# A lower bound from separate bonds, with squares for the couplings between them: 4 electrons in 4 orbitals of dihydroxycarbene

Dihydroxycarbene (CH₂O₂, SMILES O[C]O, with its heavy atoms numbered from the left). Bond lengths in Å: O3–H5 0.99. We keep 4 electrons in 4 atom-centred combinations of RHF/6-31G* orbitals, and freeze the other 20. They are 1 = sp(O3→H5), 2 = s(H5), 3 = p(O3), 4 = p(C). Only the Coulomb integrals (pp|qq) and the larger exchange integrals (pq|pq) are kept, and the mean field of the others is included in h.

H = Σ h_pq E_pq + ½ Σ (pq|rs) (E_pq E_rs − δ_qr E_ps), where E_pq = a†_p↑ a_q↑ + a†_p↓ a_q↓. It is defined by these rounded integrals, in units of 5 millihartree, with h_pq = h_qp and (pq|rs) = (qp|rs) = (rs|pq). Any others are zero.
h11 = −591, h22 = −358, h33 = −516, h44 = −230, h12 = −88, h34 = −30
(11|11) = 209, (11|22) = 108, (11|33) = 158, (11|44) = 67, (22|22) = 155, (22|33) = 85, (22|44) = 50, (33|33) = 159, (33|44) = 70, (44|44) = 121
(13|13) = 14

Proved bounds are rounded outwards, the gaps between them come from the printed numbers, and a number after “at most” is rounded up. Means, estimates and other approximate numbers below are rounded one at a time, so a list of them can miss its exact total in the last digit, and one that shows as zero may just be small. The bounds and gains that are used to compare choices come from unrounded coefficients, so a proof with rounded ones can differ from them. Choices that are combined are tuned again together, so their gains do not simply add.

The aim is to bound the lowest energy E of 4 electrons from below, while solving nothing larger than two orbitals. Write E12 for E_pq with p = 1 and q = 2, n1 = E11, T12 = E12 + E21, d1 = n1 (n1 − 1)/2 for double occupation, and |X|² = X†X.

An exchange integral K = (pq|pq) contributes −½ K n_p n_q − 2K S_p·S_q + K P_pq to H, where S_p is the spin in orbital p and P_pq = (E_pq² + E_qp²)/2 moves a pair. Between fragments, count its first term as part of the Coulomb repulsion.

## Choosing the fragments

Keep together pairs of orbitals that form bonds in the Hartree–Fock state, and give each fragment the number of electrons that it has there, rounded:
A: orbitals 1 and 2, joined by h12 = −88, with two electrons
B: orbitals 3 and 4, joined by h34 = −30, with two electrons
Solving each bond in the mean field of the rest gives occupations near m = (1.3, 0.7, 1.8, 0.2). The potential that these put on each orbital from the other fragments is (285.2, 163, 255.8, 122.1). Measure each fragment's excess of electrons Q, and each bond's dipole D, from them:
QA = n1 + n2 − 2, QB = n3 + n4 − 2
DA = (n1 − n2)/2 − 0.3, DB = (n3 − n4)/2 − 0.8

Then, with the mean field's double counting as the constant,
H = −484.86 + HA + HB + W − 28 S1·S3 + 14 P13
HA = −305.8 n1 − 195 n2 + 209 d1 + 155 d2 + 108 n1 n2 − 88 T12
HB = −260.2 n3 − 107.9 n4 + 159 d3 + 121 d4 + 70 n3 n4 − 30 T34
W = 88.25 QA QB + 59.5 QA DB + 41.5 QB DA + 49 DA DB

## A trial state

Each bond's lowest singlet comes from a 3 × 3 matrix. With the electrons created in the order of their orbitals, up before down, the fragments' states are close to
φA = 50|20⟩ + 41|↑↓⟩ − 41|↓↑⟩ + 23|02⟩, with ⟨HA⟩ ≈ −548.42 and ⟨DA²⟩ ≈ 0.38
φB = 50|20⟩ + 19|↑↓⟩ − 19|↓↑⟩ + 4|02⟩, with ⟨HB⟩ ≈ −383.99 and ⟨DB²⟩ ≈ 0.19
From the unrounded means, their product Φ has an energy of about −1417.28. Mixing in a little of what the couplings do to it, in amounts that are tuned numerically with the whole of H, gives
ψ = (1 − 0.13 DA DB) Φ
and summing exactly over its determinants shows that E ≤ −1417.79.

## A first bound

Each P_pq − 2 S_p·S_q is at least −1, as its two parts act on different occupations, so the exchange contributes at least −14. W has only cross terms, and since 2xy ≥ −x² − y², it becomes a sum of squares once enough of each Q² and D² is added. What is added is subtracted from that fragment's Hamiltonian. The amounts are tuned numerically. A Q² costs nothing so long as the fragment still prefers its own number of electrons, but a D² costs its mean value, so the tuning keeps those small.

Completing squares exactly, with the last Q eliminated, confirms that
W + 111.2 QA² + 67.2 QB² + 33.5 DA² + 44.2 DB² ≥ 0.
Subtract from each fragment's Hamiltonian all the terms that were added for it to complete squares, and also μQ, with μ = −47, which changes nothing as the Q add up to zero. Its lowest levels with each number of electrons, rounded down, are then these.

| fragment | 0 | 1 | 2 | 3 | 4 |
| --- | --- | --- | --- | --- | --- |
| A | −541.82 | −518.99 | −561.71 | −518.69 | −559.42 |
| B | −391.09 | −388.23 | −394.80 | −368.77 | −379.29 |

Adding the lowest of each gives E ≥ −484.86 − 14 − 561.71 − 394.8 = −1455.37.

The lower bound is at most 37.58 below the upper bound. Evaluating each nonnegative part in ψ shows where that slack lies.

| part | slack |
| --- | --- |
| the bound on the exchange | 14.00 |
| the quadratic form | 20.20 |
| fragment A, above its lowest level | 0.87 |
| fragment B, above its lowest level | 2.51 |

## What to improve

The couplings lower the energy from Φ to ψ by only about 0.51, as they act at second order, while this bound pays for them at first order. The cure is to use squares whose large part gives zero on Φ.

With the best coefficients, better squares would gain this much (computed, not proved).

| better squares for | gain |
| --- | --- |
| the exchange | 9.90 |
| the dipoles | 20.89 |

Treat the exchange and the dipoles. Together they could gain about 33.02.

Besides rounding, two things can make a proof fall short: its tuning leaves safety margins, and it doesn't split a coupling between two fragments if either unrounded part would be under a fifth of it.

## Squares for the exchange

The spin S_p of one orbital in a bond turns the bond's singlet into its triplet. So does the anti-Hermitian spin current S_pq − S_qp, where S_pq = ½ a_p† σ a_q with σ the Pauli matrices. A combination Y of the two annihilates the singlet if, apart from its sign, the current's coefficient is the covalent amplitude divided by the sum of the ionic ones. Rounding that gives
Y1 = S1 − 0.56(S12 − S21)

For a spin S_r in another fragment, summing over components, |α Y_p + ½ τ S_r|²/α = τ S_p·S_r + α |Y_p|² + (τ²/4α) S_r², and α can grow until an excited level of p's fragment comes down to its ground state. With tuned values, and rounding up,
−28 S1·S3 + 77|Y1|² + 2.55 S3² ≥ 0

Removing a pair from orbital p, with b_p = a_p↓ a_p↑, either starts from Q > 0 in its fragment or ends at Q < −1. With brackets for the projectors on these, and e_p = 1 − n_p + d_p for an empty orbital, the squares |α b_p [Q > 0] + τ b_q|²/α + |α′ b_p† [Q < −1] + τ b_q†|²/α′ give, after rounding up,
8 P13 + 89 d1 [QA > 0] + 0.72 d3 + 70 e1 [QA < −1] + 0.92 e3 ≥ 0
6 P13 + 46 d3 [QB > 0] + 0.79 d1 + 23 e3 [QB < −1] + 1.57 e1 ≥ 0

## Squares for the dispersion

Give half of each product of two dipoles to each of its bonds. The terms of W with a dipole are then Σ D V, where the fields are
VA = 41.5 QB + 24.5 DB
VB = 59.5 QA + 24.5 DA
D doesn't vanish on a bond's state φ, but the anti-Hermitian current E_pq − E_qp excites φ in nearly the same way. So R = D + y (E_pq − E_qp) nearly annihilates it, when y minimizes the length of Rφ:
RA = DA − 0.4(E12 − E21), with ⟨|RA|²⟩ ≈ 0.003 in φA
RB = DB − 0.29(E34 − E43), with ⟨|RB|²⟩ ≈ 0.007 in φB
The current drops out of the cross term of the square w |R + V/2w|² = w |R|² + D V + V²/4w, because it commutes with V. That replaces D V by −V²/4w, a polarization energy, and subtracts w |R|² from the bond's Hamiltonian. So w can grow until that brings one of the bond's other levels down to φ. Tuning all the coefficients together gives w = 106 for A and w = 54.4 for B. What is left of W is its terms with two Q, which we call W′.

## The improved bound

Completing squares exactly, with the last Q eliminated, confirms that
W′ − VA²/424 − VB²/217.6 + 88.4 QA² + 52.6 QB² + 4.6 DA² + 2.3 DB² ≥ 0.
Subtract from each fragment's Hamiltonian all the terms that were added for it to complete squares, and also μQ, with μ = −56, which changes nothing as the Q add up to zero. Its lowest levels with each number of electrons, rounded down, are then these.

| fragment | 0 | 1 | 2 | 3 | 4 |
| --- | --- | --- | --- | --- | --- |
| A | −547.13 | −549.17 | −550.94 | −549.43 | −546.95 |
| B | −382.61 | −383.48 | −386.41 | −385.14 | −357.61 |

Adding the lowest of each gives E ≥ −484.86 − 550.94 − 386.41 = −1422.21.

The lower bound is at most 4.42 below the upper bound. Evaluating each nonnegative part in ψ shows where that slack lies.

| part | slack |
| --- | --- |
| the squares for S1·S3 | 0.44 |
| the squares for P13 | 1.00 |
| the square with RA | 0.31 |
| the square with RB | 1.04 |
| the quadratic form | 0.87 |
| fragment A, above its lowest level | 0.09 |
| fragment B, above its lowest level | 0.66 |
| rounding of the total and of the rows above | 0.01 |

## Result

So −1422.21 ≤ E ≤ −1417.79 is proved for this Hamiltonian. The window is 4.42 wide (about 22 millihartree). Diagonalizing in floating point gives E ≈ −1417.92, which isn't part of the proof.

# The same method for one C–C π bond and one C–N σ bond of azete with its N–C4 bond stretched to 1.70 Å

Azete (C₃H₃N, SMILES C1=CN=C1, with its heavy atoms numbered from the left), with its N–C4 bond stretched from 1.27 to 1.70 Å. Bond lengths in Å: C1–C4 1.33. We keep 4 electrons in 4 atom-centred combinations of RHF/6-31G orbitals, and freeze the other 24. They are 1 = sp(N→C4), 2 = sp(C4→N), 3 = p(C1), 4 = p(C4). Only the Coulomb integrals (pp|qq) and the larger exchange integrals (pq|pq) are kept, and the mean field of the others is included in h.

H = Σ h_pq E_pq + ½ Σ (pq|rs) (E_pq E_rs − δ_qr E_ps), where E_pq = a†_p↑ a_q↑ + a†_p↓ a_q↓. It is defined by these rounded integrals, in millihartree, with h_pq = h_qp and (pq|rs) = (qp|rs) = (rs|pq). Any others are zero.
h11 = −1561, h22 = −1733, h33 = −1310, h44 = −1583, h12 = −275, h34 = −150
(11|11) = 817, (11|22) = 418, (11|33) = 246, (11|44) = 322, (22|22) = 724, (22|33) = 319, (22|44) = 583, (33|33) = 618, (33|44) = 330, (44|44) = 619
(24|24) = 52

The aim is to bound the lowest energy E of 4 electrons from below, while solving nothing larger than two orbitals.

## Choosing the fragments

Keep together pairs of orbitals that form bonds in the Hartree–Fock state, and give each fragment the number of electrons that it has there, rounded:
A: orbitals 1 and 2, joined by h12 = −275, with two electrons
B: orbitals 3 and 4, joined by h34 = −150, with two electrons
Solving each bond in the mean field of the rest gives occupations near m = (1.1, 0.9, 1, 1). The potential that these put on each orbital from the other fragments is (568, 876, 557.7, 855.5). Measure each fragment's excess of electrons Q, and each bond's dipole D, from them:
QA = n1 + n2 − 2, QB = n3 + n4 − 2
DA = (n1 − n2)/2 − 0.1, DB = (n3 − n4)/2

Then, with the mean field's double counting as the constant,
H = −1413.2 + HA + HB + W − 104 S2·S4 + 52 P24
HA = −993 n1 − 857 n2 + 817 d1 + 724 d2 + 418 n1 n2 − 275 T12
HB = −752.3 n3 − 727.5 n4 + 618 d3 + 619 d4 + 330 n3 n4 − 150 T34
W = 361 QA QB − 157 QA DB − 154 QB DA + 162 DA DB

## A trial state

Each bond's lowest singlet comes from a 3 × 3 matrix. With the electrons created in the order of their orbitals, up before down, the fragments' states are close to
φA = 41|20⟩ + 50|↑↓⟩ − 50|↓↑⟩ + 33|02⟩, with ⟨HA⟩ ≈ −1837.0 and ⟨DA²⟩ ≈ 0.35
φB = 33|20⟩ + 50|↑↓⟩ − 50|↓↑⟩ + 30|02⟩, with ⟨HB⟩ ≈ −1338.8 and ⟨DB²⟩ ≈ 0.28
From the unrounded means, their product Φ has an energy of about −4589.1. Mixing in a little of what the couplings do to it, in amounts that are tuned numerically with the whole of H, gives
ψ = (1 − 0.11 DA DB) Φ
and summing exactly over its determinants shows that E ≤ −4591.1.

## A first bound

Each P_pq − 2 S_p·S_q is at least −1, as its two parts act on different occupations, so the exchange contributes at least −52.

Completing squares exactly, with the last Q eliminated, confirms that
W + 400 QA² + 286 QB² + 115 DA² + 123 DB² ≥ 0.
Subtract from each fragment's Hamiltonian all the terms that were added for it to complete squares, and also μQ, with μ = −111, which changes nothing as the Q add up to zero. Its lowest levels with each number of electrons, rounded down, are then these.

| fragment | 0 | 1 | 2 | 3 | 4 |
| --- | --- | --- | --- | --- | --- |
| A | −1823.2 | −1746.7 | −1879.7 | −1762.6 | −1866.2 |
| B | −1366.0 | −1318.2 | −1378.9 | −1297.6 | −1324.6 |

Adding the lowest of each gives E ≥ −1413.2 − 52 − 1879.7 − 1378.9 = −4723.8.

The lower bound is at most 132.7 below the upper bound.

| part | slack |
| --- | --- |
| the bound on the exchange | 52.0 |
| the quadratic form | 72.0 |
| fragment A, above its lowest level | 3.2 |
| fragment B, above its lowest level | 5.5 |

## What to improve

The couplings lower the energy from Φ to ψ by only about 2.0, as they act at second order, while this bound pays for them at first order.

With the best coefficients, better squares would gain this much (computed, not proved).

| better squares for | gain |
| --- | --- |
| the exchange | 35.7 |
| the dipoles | 75.9 |

Treat the exchange and the dipoles. Together they could gain about 121.5.

## Squares for the exchange

The spin S_p of one orbital in a bond turns the bond's singlet into its triplet. So does the anti-Hermitian spin current S_pq − S_qp, where S_pq = ½ a_p† σ a_q with σ the Pauli matrices. A combination Y of the two annihilates the singlet if, apart from its sign, the current's coefficient is the covalent amplitude divided by the sum of the ionic ones. Rounding that gives
Y2 = S2 + 0.68(S12 − S21)
Y4 = S4 + 0.79(S34 − S43)

With tuned values, and rounding up,
−80 S2·S4 + 296|Y2|² + 5.5 S4² ≥ 0
−24 S2·S4 + 88|Y4|² + 1.7 S2² ≥ 0

Removing a pair from orbital p, with b_p = a_p↓ a_p↑, either starts from Q > 0 in its fragment or ends at Q < −1. With brackets for the projectors on these, and e_p = 1 − n_p + d_p for an empty orbital, the squares |α b_p [Q > 0] + τ b_q|²/α + |α′ b_p† [Q < −1] + τ b_q†|²/α′ give
32 P24 + 195 d2 [QA > 0] + 5.3 d4 + 369 e2 [QA < −1] + 2.8 e4 ≥ 0
20 P24 + 141 d4 [QB > 0] + 2.9 d2 + 227 e4 [QB < −1] + 1.8 e2 ≥ 0

## Squares for the dispersion

The terms of W with a dipole are then Σ D V, where the fields are
VA = −154 QB + 81 DB
VB = −157 QA + 81 DA
D doesn't vanish on a bond's state φ, but the anti-Hermitian current E_pq − E_qp excites φ in nearly the same way. So R = D + y (E_pq − E_qp) nearly annihilates it, when y minimizes the length of Rφ:
RA = DA − 0.37(E12 − E21), with ⟨|RA|²⟩ ≈ 0.001 in φA
RB = DB − 0.31(E34 − E43), with ⟨|RB|²⟩ ≈ 0.001 in φB
Tuning all the coefficients together gives w = 329 for A and w = 232 for B.

## The improved bound

Completing squares exactly, with the last Q eliminated, confirms that
W′ − VA²/1316 − VB²/928 + 316 QA² + 228 QB² + 10 DA² + 7 DB² ≥ 0.
Subtract from each fragment's Hamiltonian all the terms that were added for it to complete squares, and also μQ, with μ = −97, which changes nothing as the Q add up to zero. Its lowest levels with each number of electrons, rounded down, are then these.

| fragment | 0 | 1 | 2 | 3 | 4 |
| --- | --- | --- | --- | --- | --- |
| A | −1832.2 | −1763.1 | −1842.6 | −1836.3 | −1758.3 |
| B | −1335.8 | −1258.2 | −1346.0 | −1339.9 | −1266.9 |

Adding the lowest of each gives E ≥ −1413.2 − 1842.6 − 1346 = −4601.8.

The lower bound is at most 10.7 below the upper bound.

| part | slack |
| --- | --- |
| the squares for S2·S4 | 3.8 |
| the squares for P24 | 1.9 |
| the square with RA | 0.6 |
| the square with RB | 1.3 |
| the quadratic form | 1.6 |
| fragment A, above its lowest level | 0.4 |
| fragment B, above its lowest level | 1.1 |

## Result

So −4601.8 ≤ E ≤ −4591.1 is proved for this Hamiltonian. The window is 10.7 millihartree wide. Diagonalizing in floating point gives E ≈ −4592.8, which isn't part of the proof.

# The same method for one N–H σ bond and one N–N σ bond of triazene with the three bonds at N1 each 16° out of plane

Triazene (H₃N₃, SMILES NN=N, with its heavy atoms numbered from the left), with the three bonds at N1 each 16° out of plane. Bond lengths in Å: N1–N2 1.32; N1–H5 1.00. We keep 4 electrons in 4 atom-centred combinations of RHF/6-31G* orbitals, and freeze the other 20. They are 1 = sp(N1→N2), 2 = sp(N2→N1), 3 = sp(N1→H5), 4 = s(H5). Only the Coulomb integrals (pp|qq) and the larger exchange integrals (pq|pq) are kept, and the mean field of the others is included in h.

H = Σ h_pq E_pq + ½ Σ (pq|rs) (E_pq E_rs − δ_qr E_ps), where E_pq = a†_p↑ a_q↑ + a†_p↓ a_q↓. It is defined by these rounded integrals, in units of 10 millihartree, with h_pq = h_qp and (pq|rs) = (qp|rs) = (rs|pq). Any others are zero.
h11 = −242, h22 = −199, h33 = −247, h44 = −162, h12 = −57, h13 = −10, h14 = −5, h23 = −8, h24 = −7, h34 = −44
(11|11) = 93, (11|22) = 58, (11|33) = 74, (11|44) = 40, (22|22) = 97, (22|33) = 43, (22|44) = 29, (33|33) = 95, (33|44) = 53, (44|44) = 80
(13|13) = 7

The aim is to bound the lowest energy E of 4 electrons from below, while solving nothing larger than two orbitals.

## Choosing the fragments

Keep together pairs of orbitals that form bonds in the Hartree–Fock state, and give each fragment the number of electrons that it has there, rounded:
A: orbitals 1 and 2, joined by h12 = −57, with two electrons
B: orbitals 3 and 4, joined by h34 = −44, with two electrons
Solving each bond in the mean field of the rest gives occupations near m = (1, 1, 1.2, 0.8). The potential that these put on each orbital from the other fragments is (116.6, 74.8, 113.5, 69). Measure each fragment's excess of electrons Q, and each bond's dipole D, from them:
QA = n1 + n2 − 2, QB = n3 + n4 − 2
DA = (n1 − n2)/2, DB = (n3 − n4)/2 − 0.2

Then, with the mean field's double counting as the constant,
H = −191.4 + HA + HB + W − 10 T13 − 5 T14 − 8 T23 − 7 T24 − 14 S1·S3 + 7 P13
HA = −125.4 n1 − 124.2 n2 + 93 d1 + 97 d2 + 58 n1 n2 − 57 T12
HB = −133.5 n3 − 93 n4 + 95 d3 + 80 d4 + 53 n3 n4 − 44 T34
W = 45.625 QA QB + 22.25 QA DB + 19.25 QB DA + 16.5 DA DB

## A trial state

Each bond's lowest singlet comes from a 3 × 3 matrix. With the electrons created in the order of their orbitals, up before down, the fragments' states are close to
φA = 43|20⟩ + 50|↑↓⟩ − 50|↓↑⟩ + 42|02⟩, with ⟨HA⟩ ≈ −288.62 and ⟨DA²⟩ ≈ 0.42
φB = 50|20⟩ + 44|↑↓⟩ − 44|↓↑⟩ + 27|02⟩, with ⟨HB⟩ ≈ −250.01 and ⟨DB²⟩ ≈ 0.39
From the unrounded means, their product Φ has an energy of about −730.02. Mixing in a little of what the couplings do to it, in amounts that are tuned numerically with the whole of H, gives
ψ = (1 − 0.06 DA DB + 0.02 E13 + 0.02 E14 + 0.02 E23 + 0.02 E24 + 0.03 E31 + 0.03 E32 + 0.01 E41 + 0.02 E42) Φ
and summing exactly over its determinants shows that E ≤ −730.24.

## A first bound

Each T lies between −2 and 2, so the hops between fragments contribute at least −60. Each P_pq − 2 S_p·S_q is at least −1, as its two parts act on different occupations, so the exchange contributes at least −7.

Completing squares exactly, with the last Q eliminated, confirms that
W + 62.6 QA² + 54.3 QB² + 10.8 DA² + 11.8 DB² ≥ 0.
Subtract from each fragment's Hamiltonian all the terms that were added for it to complete squares, and also μQ, with μ = −18, which changes nothing as the Q add up to zero. Its lowest levels with each number of electrons, rounded down, are then these.

| fragment | 0 | 1 | 2 | 3 | 4 |
| --- | --- | --- | --- | --- | --- |
| A | −286.40 | −265.11 | −293.29 | −267.76 | −291.60 |
| B | −253.68 | −236.47 | −254.81 | −231.19 | −247.68 |

Adding the lowest of each gives E ≥ −191.4 − 60 − 7 − 293.29 − 254.81 = −806.5.

The lower bound is at most 76.26 below the upper bound.

| part | slack |
| --- | --- |
| the bound on the hops | 59.93 |
| the bound on the exchange | 7.00 |
| the quadratic form | 8.89 |
| fragment A, above its lowest level | 0.23 |
| fragment B, above its lowest level | 0.20 |
| rounding of the total and of the rows above | 0.01 |

## What to improve

The couplings lower the energy from Φ to ψ by only about 0.22, as they act at second order, while this bound pays for them at first order.

For the hops, it may help to use each bond's bonding and antibonding orbitals, which are nearly full and nearly empty unless the bond is stretched. Name them after the bond, with a star for antibonding. Before normalizing, simple ones are
A = (1, 1) and A* = (1, −1) on orbitals 1 and 2, with ⟨nA*⟩ ≈ 0.01 in φA
B = (4, 3) and B* = (3, −4) on orbitals 3 and 4, with ⟨nB*⟩ ≈ 0.01 in φB
Between the normalized orbitals, the hops are
−(108/√50) T(A, B) − (6/√50) T(A, B*) − (2/√50) T(A*, B) − (14/√50) T(A*, B*)

With the best coefficients, better squares would gain this much (computed, not proved).

| better squares for | gain |
| --- | --- |
| the hops as they stand | 27.28 |
| the hops in terms of bonding and antibonding orbitals | 59.06 |
| the exchange | 5.71 |
| the dipoles | 8.74 |

Combined with the exchange and the dipoles, the two ways of treating the hops would gain about 46.49 and 74.29 in all, when tuned together. Treat the hops in terms of bonding and antibonding orbitals, the exchange and the dipoles.

## Squares for the hops that Pauli's principle blocks

A hop τ T between two nearly full orbitals p and q can hardly act. Summing over spin, |α a_p† − τ a_q†|²/α = τ T_pq + α (2 − n_p) + (τ²/α)(2 − n_q), in which both new terms nearly vanish on Φ. Between two nearly empty orbitals, use |α a_p + τ a_q|²/α in the same way. With α tuned, and rounding up,
−(108/√50) T(A, B) + 15.3(2 − nA) + 15.25(2 − nB) ≥ 0
−(14/√50) T(A*, B*) + 1.98 nA* + 1.98 nB* ≥ 0

## Squares for the charge transfer

Let [Q > 0] and [Q < 0] project on too many and too few electrons in the fragment of orbital p. Removing an electron from p either starts from Q > 0 or ends at Q < 0, so, summing over spin,
|α a_p [Q > 0] + τ a_q|²/α + |α′ a_p† [Q < 0] − τ a_q†|²/α′ = τ T_pq + α n_p [Q > 0] + (τ²/α) n_q + α′ (2 − n_p) [Q < 0] + (τ²/α′)(2 − n_q).
The terms with α and α′ act only on ionized fragments, whose levels have room to come down. A hop's coefficient can be split into a part τ for each of its ends, to use the room in both fragments. With tuned values, and rounding up,
−(6/√50) T(A, B*) + 23 nB* [QB > 0] + 0.04 nA + 2.8(2 − nB*) [QB < 0] + 0.26(2 − nA) ≥ 0
−(2/√50) T(A*, B) + 0.84 nB [QB > 0] + 0.1 nA* + 7.8(2 − nB) [QB < 0] + 0.02(2 − nA*) ≥ 0

## Squares for the exchange

The spin S_p of one orbital in a bond turns the bond's singlet into its triplet. So does the anti-Hermitian spin current S_pq − S_qp, where S_pq = ½ a_p† σ a_q with σ the Pauli matrices. A combination Y of the two annihilates the singlet if, apart from its sign, the current's coefficient is the covalent amplitude divided by the sum of the ionic ones. Rounding that gives
Y1 = S1 − 0.59(S12 − S21)
Y3 = S3 − 0.57(S34 − S43)

With tuned values, and rounding up,
−10 S1·S3 + 52|Y1|² + 0.49 S3² ≥ 0
−4 S1·S3 + 20|Y3|² + 0.2 S1² ≥ 0

Removing a pair from orbital p, with b_p = a_p↓ a_p↑, either starts from Q > 0 in its fragment or ends at Q < −1. With brackets for the projectors on these, and e_p = 1 − n_p + d_p for an empty orbital, the squares |α b_p [Q > 0] + τ b_q|²/α + |α′ b_p† [Q < −1] + τ b_q†|²/α′ give
4 P13 + 53 d1 [QA > 0] + 0.31 d3 + 34 e1 [QA < −1] + 0.48 e3 ≥ 0
3 P13 + 29 d3 [QB > 0] + 0.32 d1 + 44 e3 [QB < −1] + 0.21 e1 ≥ 0

## Squares for the dispersion

The terms of W with a dipole are then Σ D V, where the fields are
VA = 19.25 QB + 8.25 DB
VB = 22.25 QA + 8.25 DA
D doesn't vanish on a bond's state φ, but the anti-Hermitian current E_pq − E_qp excites φ in nearly the same way. So R = D + y (E_pq − E_qp) nearly annihilates it, when y minimizes the length of Rφ:
RA = DA − 0.42(E12 − E21), with ⟨|RA|²⟩ ≈ 0.000 in φA
RB = DB − 0.41(E34 − E43), with ⟨|RB|²⟩ ≈ 0.004 in φB
Tuning all the coefficients together gives w = 39.8 for A and w = 27.8 for B.

## The improved bound

Completing squares exactly, with the last Q eliminated, confirms that
W′ − VA²/159.2 − VB²/111.2 + 45.2 QA² + 27.6 QB² + 0.9 DA² + 0.6 DB² ≥ 0.
Subtract from each fragment's Hamiltonian all the terms that were added for it to complete squares, and also μQ, with μ = −21, which changes nothing as the Q add up to zero. Its lowest levels with each number of electrons, rounded down, are then these.

| fragment | 0 | 1 | 2 | 3 | 4 |
| --- | --- | --- | --- | --- | --- |
| A | −288.17 | −287.68 | −289.69 | −288.46 | −273.56 |
| B | −249.72 | −250.49 | −251.17 | −249.29 | −216.49 |

Adding the lowest of each gives E ≥ −191.4 − 289.69 − 251.17 = −732.26.

The lower bound is at most 2.02 below the upper bound.

| part | slack |
| --- | --- |
| the squares for T(A, B) | 0.39 |
| the squares for T(A, B*) | 0.06 |
| the squares for T(A*, B) | 0.04 |
| the squares for T(A*, B*) | 0.06 |
| the squares for S1·S3 | 0.29 |
| the squares for P13 | 0.28 |
| the square with RA | 0.06 |
| the square with RB | 0.24 |
| the quadratic form | 0.19 |
| fragment A, above its lowest level | 0.18 |
| fragment B, above its lowest level | 0.23 |

## Result

So −732.26 ≤ E ≤ −730.24 is proved for this Hamiltonian. The window is 2.02 wide (about 20 millihartree). Diagonalizing in floating point gives E ≈ −730.35, which isn't part of the proof.